Where Temple's bound loses for ¹A₁, ³A₁ and ³B₂ in LiHeH₂⁵⁺ (60° rhombus, R = 1.25 bohr)

Two electrons move in the continuum around fixed nuclei: H(1), Li, H(2) and He go round a rhombus of side R, whose angle at H(1) is 60°, where R = 1.25. In atomic units Ĥ = h₁ + h₂ + 1/r₁₂, with h = −∇²/2 − 1/r_H(1) − 3/r_Li − 1/r_H(2) − 2/r_He. Energies omit the nuclear repulsion, 2·2/1.25 + 2·3/1.25 + 6/1.25 + 1/2.165 ≈ 13.262. The point group is C2v, with H(1) at (0, 1.08, −0.09), Li at (0, 0, 0.54), H(2) at (0, −1.08, −0.09) and He at (0, 0, −0.71). In each of the sectors ¹A₁ (totally symmetric), ³A₁ and ³B₂ (transforming like y), the levels are E₀ ≤ E₁ ≤ …, with each multiplet counted once. How is a trial function's residual spread over kinetic energy, and what does weighting it gain?

Bounds are rounded outwards (lower ones and ρ down, upper ones up), and gaps and percentages come from the printed numbers. Gaps, w and w·m are rounded up, and shares of ‖r‖² down.

Certified lower bounds on the levels of h include −7.840 (1a₁), −5.632 (2a₁), −4.411 (1b₂), −3.434 (3a₁), −3.004 (4a₁) and −2.676 (2b₂). Their sums bound the levels of Ĥ, as the repulsion is positive. Bazley's projection, 1/r₁₂ ≥ (Q r₁₂ Q)⁻¹ with Q spanned by the pairs of 38 orbitals, restores part of it:

sector | some low configurations without repulsion | Bazley's E₀ ≥ | Bazley's E₁ ≥
¹A₁ | (1a₁)² −15.680, 1a₁ 2a₁ −13.472, 1a₁ 3a₁ −11.274 | −14.203 | −12.343
³A₁ | 1a₁ 2a₁ −13.472, 1a₁ 3a₁ −11.274, 1a₁ 4a₁ −10.844 | −12.672 | −10.594
³B₂ | 1a₁ 1b₂ −12.251, 1a₁ 2b₂ −10.516, 2a₁ 1b₂ −10.043 | −11.470 | −9.887

For a normalized ψ of K symmetrized correlated Gaussians, λ = ⟨Ĥ⟩ is an upper bound and r = (Ĥ − λ)ψ is the residual. If λ < ρ ≤ E₁, then (Ĥ − E₀)(Ĥ − ρ) ≥ 0, which gives Temple's E₀ ≥ λ − ‖r‖²/(ρ − λ). Even with half its kinetic energy, h is certified to stay above −13.2. So with T the electrons' kinetic energy and any s > 0, Ĥ + c ≥ (T + s)/2 for c = 26.4 + s/2. Dividing the product by Ĥ + c discounts the residual's short wavelengths, and gives the weighted bound E₀ ≥ λ − μ(ρ + c)/(ρ − λ) for a certified μ ≥ 2⟨r|(T + s)⁻¹|r⟩. Both norms are rounded up far enough to cover the rounding of λ.

Both norms come from m(t) = ⟨r|exp(−tT)|r⟩, in which kinetic energies above about 1/t are damped: ‖r‖² = m(0), and μ must be at least 2∫exp(−st)m(t)dt over t > 0. That integrand is convex, so trapezoids overestimate it, and any μ ≥ Σ w·m will do. The weight w is exp(−st) times the lengths of the intervals beside t, with 2/s for the unbounded one. Each sector's first table has m for several bases, and that sum for the largest, all rounded up. Its second compares some smaller bases' gaps with their error, estimated by the height δ of their λ above the best one.

¹A₁ has ρ = −12.343, s = 5 and c = 28.9:

t | m, K = 16 | m, K = 64 | m, K = 256 | w | w·m
0 | 8.67 | 2.00 | 0.333 | 1.00×10⁻⁶ | 3.33×10⁻⁷
1×10⁻⁶ | not computed | not computed | 0.0238 | 5.00×10⁻⁶ | 1.19×10⁻⁷
5×10⁻⁶ | not computed | not computed | 0.00756 | 1.90×10⁻⁵ | 1.44×10⁻⁷
2×10⁻⁵ | not computed | 0.281 | 0.00285 | 9.50×10⁻⁵ | 2.71×10⁻⁷
0.0001 | 2.76 | 0.110 | 0.000979 | 0.000480 | 4.70×10⁻⁷
0.0005 | 1.24 | 0.0341 | 0.000343 | 0.00190 | 6.52×10⁻⁷
0.002 | 0.543 | 0.0119 | 0.000127 | 0.00941 | 1.20×10⁻⁶
0.01 | 0.154 | 0.00305 | 3.64×10⁻⁵ | 0.0457 | 1.67×10⁻⁶
0.05 | 0.0303 | 0.000573 | 5.86×10⁻⁶ | 0.148 | 8.68×10⁻⁷
0.2 | 0.00410 | 7.28×10⁻⁵ | 6.26×10⁻⁷ | 0.203 | 1.28×10⁻⁷

The sum is at most 5.86×10⁻⁶. With μ = 5.86×10⁻⁶ and λ = −14.0976931 the gap is 5.86×10⁻⁶·16.557/1.7546931 ≤ 0.0000553, against Temple's 0.333/1.7546931 ≤ 0.190. So E₀ ∈ [−14.0977484, −14.0976931].

K | λ | δ | ‖r‖² | μ | Temple gap/δ | weighted gap/δ
4 | −13.954 | 0.144 | 24.9 | 0.237 | 107 | 17
8 | −14.052 | 0.0457 | 16.5 | 0.0909 | 211 | 19
16 | −14.087 | 0.0107 | 8.67 | 0.0221 | 465 | 20
32 | −14.0960 | 0.00169 | 4.30 | 0.00406 | 1451 | 23
64 | −14.09748 | 0.000213 | 2.00 | 0.000537 | 5352 | 24

³A₁ has ρ = −10.594, s = 5 and c = 28.9:

t | m, K = 16 | m, K = 64 | m, K = 256 | w | w·m
0 | 8.86 | 2.16 | 0.299 | 5.00×10⁻⁶ | 1.50×10⁻⁶
5×10⁻⁶ | not computed | not computed | 0.00847 | 2.00×10⁻⁵ | 1.70×10⁻⁷
2×10⁻⁵ | not computed | 0.322 | 0.00335 | 9.50×10⁻⁵ | 3.19×10⁻⁷
0.0001 | 3.16 | 0.110 | 0.00118 | 0.000480 | 5.67×10⁻⁷
0.0005 | 1.23 | 0.0342 | 0.000471 | 0.00190 | 8.95×10⁻⁷
0.002 | 0.516 | 0.0117 | 0.000216 | 0.00941 | 2.04×10⁻⁶
0.01 | 0.163 | 0.00315 | 6.60×10⁻⁵ | 0.0457 | 3.02×10⁻⁶
0.05 | 0.0353 | 0.000577 | 1.13×10⁻⁵ | 0.148 | 1.68×10⁻⁶
0.2 | 0.00456 | 6.17×10⁻⁵ | 1.26×10⁻⁶ | 0.203 | 2.56×10⁻⁷

The sum is at most 1.05×10⁻⁵. With μ = 1.05×10⁻⁵ and λ = −12.6543645 the gap is 1.05×10⁻⁵·18.306/2.0603645 ≤ 0.0000933, against Temple's 0.299/2.0603645 ≤ 0.146. So E₀ ∈ [−12.6544578, −12.6543645].

K | λ | δ | ‖r‖² | μ | Temple gap/δ | weighted gap/δ
4 | −12.536 | 0.118 | 22.5 | 0.199 | 98 | 16
8 | −12.605 | 0.0494 | 17.7 | 0.0952 | 178 | 18
16 | −12.642 | 0.0124 | 8.86 | 0.0233 | 349 | 17
32 | −12.6524 | 0.00196 | 5.11 | 0.00466 | 1267 | 21
64 | −12.65415 | 0.000215 | 2.16 | 0.000544 | 4877 | 22

³B₂ has ρ = −9.887, s = 5 and c = 28.9:

t | m, K = 16 | m, K = 64 | m, K = 256 | w | w·m
0 | 6.18 | 1.57 | 0.288 | 5.00×10⁻⁶ | 1.44×10⁻⁶
5×10⁻⁶ | not computed | not computed | 0.0108 | 2.00×10⁻⁵ | 2.16×10⁻⁷
2×10⁻⁵ | not computed | 0.239 | 0.00408 | 9.50×10⁻⁵ | 3.88×10⁻⁷
0.0001 | 2.07 | 0.0945 | 0.00154 | 0.000480 | 7.40×10⁻⁷
0.0005 | 0.707 | 0.0300 | 0.000590 | 0.00190 | 1.13×10⁻⁶
0.002 | 0.327 | 0.0117 | 0.000253 | 0.00941 | 2.39×10⁻⁶
0.01 | 0.116 | 0.00347 | 8.77×10⁻⁵ | 0.0457 | 4.01×10⁻⁶
0.05 | 0.0278 | 0.000723 | 1.78×10⁻⁵ | 0.148 | 2.64×10⁻⁶
0.2 | 0.00415 | 8.82×10⁻⁵ | 2.01×10⁻⁶ | 0.203 | 4.09×10⁻⁷

The sum is at most 1.34×10⁻⁵. With μ = 1.34×10⁻⁵ and λ = −11.442084 the gap is 1.34×10⁻⁵·19.013/1.555084 ≤ 0.000164, against Temple's 0.288/1.555084 ≤ 0.186. So E₀ ∈ [−11.442248, −11.442084].

K | λ | δ | ‖r‖² | μ | Temple gap/δ | weighted gap/δ
1 | −10.666 | 0.776 | 20.7 | 1.03 | 34 | 32
2 | −11.198 | 0.244 | 22.2 | 0.392 | 69 | 23
4 | −11.329 | 0.113 | 16.0 | 0.154 | 98 | 18
8 | −11.403 | 0.0391 | 12.4 | 0.0693 | 209 | 22
32 | −11.4403 | 0.00178 | 3.24 | 0.00379 | 1172 | 26

At most 2.72 m(t) of ‖r‖² can lie at kinetic energies T < 1/t, so the rest lies higher. That share is shown for the largest basis, using a lower bound on its ‖r‖². The table also gives the factors by which the error and the two norms fall as K grows, and the enclosure's width relative to the ionization energy (the ion's ground energy, from a separate trial function, less this level's upper bound: −7.836 + 14.097 = 6.261 for ¹A₁, −7.836 + 12.654 = 4.818 for ³A₁, −7.836 + 11.442 = 3.606 for ³B₂).

sector | share of ‖r‖² | K | δ falls by | μ by | ‖r‖² by | width | seconds for the largest basis
¹A₁ | 1 − 2.72·0.0238/0.331 ≥ 80% at T > 1000000 | 16 → 64 | 50 | 41 | 4.3 | 0.00088% | 54
³A₁ | 1 − 2.72·0.00847/0.298 ≥ 92% at T > 200000 | 16 → 64 | 58 | 43 | 4.1 | 0.0019% | 55
³B₂ | 1 − 2.72·0.0108/0.287 ≥ 89% at T > 200000 | 4 → 32 | 63 | 41 | 4.9 | 0.0045% | 55